Anticommutation bounds for Ising bonds with mixed axes in a field on a tube of 3 stacked triangles

With Pauli matrices X, Y, Z on 9 sites, H is the sum of
−XᵢXⱼ on i–j = 1–2, 1–3, 1–4, 2–3, 2–5, 3–6, 4–7, 5–6, 5–8, 6–9, 7–8, 7–9, 8–9
−ZᵢZⱼ on i–j = 4–5, 4–6
−Zᵢ on every site
Bound its lowest eigenvalue E₀.

Bounds, including those on the stars' eigenvalues, are rounded outwards (lower ones down, upper ones up). Percentages come from the printed bounds.

The 24 terms alone give E₀ ≥ −24×1 = −24. If strings P anticommute in pairs, (Σ cP)² = Σ c². Split H into such groups, and add up their minima:
  −X₁X₂ − Z₁ ≥ −√2
  −X₁X₃ − Z₃ ≥ −√2
  −X₁X₄ − Z₄ ≥ −√2
  −X₂X₃ − Z₂ ≥ −√2
  −X₂X₅ − Z₅ ≥ −√2
  −X₃X₆ − Z₆ ≥ −√2
  −X₄X₇ − Z₄Z₆ ≥ −√2
  −X₅X₆ ≥ −1
  −X₅X₈ − Z₄Z₅ ≥ −√2
  −X₆X₉ ≥ −1
  −X₇X₈ − Z₈ ≥ −√2
  −X₇X₉ − Z₇ ≥ −√2
  −X₈X₉ − Z₉ ≥ −√2
So E₀ ≥ −11×√2 − 2×1 ≥ −17.557.

Halving some terms between two groups does better:
  −X₁X₂ − 0.5Z₂ ≥ −√1.25
  −X₁X₃ − Z₁ ≥ −√2
  −X₁X₄ − Z₄ ≥ −√2
  −X₂X₃ − 0.5Z₂ ≥ −√1.25
  −X₂X₅ − 0.5Z₅ ≥ −√1.25
  −X₃X₆ − Z₃ ≥ −√2
  −X₄X₇ − Z₄Z₆ ≥ −√2
  −X₅X₆ − 0.5Z₅ ≥ −√1.25
  −X₅X₈ − Z₄Z₅ ≥ −√2
  −X₆X₉ − Z₆ ≥ −√2
  −X₇X₈ − Z₇ ≥ −√2
  −X₇X₉ − Z₉ ≥ −√2
  −X₈X₉ − Z₈ ≥ −√2
So E₀ ≥ −4×√1.25 − 9×√2 ≥ −17.201.

Or split H into stars, each with the field on a site and half of each of its bonds. Their lowest eigenvalues are at least −1.803 for {1,2,3,7,8,9}, −2.237 for {4} and −2.122 for {5,6}, so E₀ ≥ −17.299.

From above, take a stabilizer state with X₁X₂ = X₁X₃ = X₁X₄ = X₂X₅ = X₃X₆ = X₄X₇ = X₅X₈ = X₆X₉ = +1. Then X₂X₃ = X₁X₂·X₁X₃ = +1, X₅X₆ = X₁X₂·X₁X₃·X₂X₅·X₃X₆ = +1, X₇X₈ = X₁X₂·X₁X₄·X₂X₅·X₄X₇·X₅X₈ = +1, X₇X₉ = X₁X₃·X₁X₄·X₃X₆·X₄X₇·X₆X₉ = +1 and X₈X₉ = X₁X₂·X₁X₃·X₂X₅·X₃X₆·X₅X₈·X₆X₉ = +1. The other 11 terms average 0, as each anticommutes with one of these (Z₄Z₅ with X₁X₄, Z₄Z₆ with X₁X₄, Z₁ with X₁X₂, Z₂ with X₁X₂, Z₃ with X₁X₃, Z₄ with X₁X₄, Z₅ with X₂X₅, Z₆ with X₃X₆, …). So E₀ ≤ −13×1 = −13.

Diagonalization certifies −15.26342 ≤ E₀ ≤ −15.26341. Relative to that upper bound, the groups are 13% off, the stars 13% and the stabilizer state 15%. A moment bound minimizes ⟨H⟩ requiring only ⟨O†O⟩ ≥ 0, for O in the span of 1 and:
  the 27 single Paulis (43 moments after symmetry): E₀ ≥ −16.869, 11% off
  the 24 terms, knowing only which anticommute (Lovász): E₀ ≥ −17.030, 12% off
  the terms, with their true products (78 moments): E₀ ≥ −16.373, 7.3% off
  + all strings on a site or bond (552 moments, 0.3 s): E₀ ≥ −15.304, 0.27% off
  + products of touching terms (665 moments, 0.5 s): E₀ ≥ −15.292, 0.19% off
  + products of any two terms (1671 moments, 13 s): E₀ ≥ −15.26349, <0.001% off

Uncertified means of each type of term:
term | Lovász | last relaxation | a ground state
XX | 0.763 | 0.777 | 0.777
ZZ | 0.646 | 0.474 | 0.474
Z | 0.646 | 0.468 | 0.468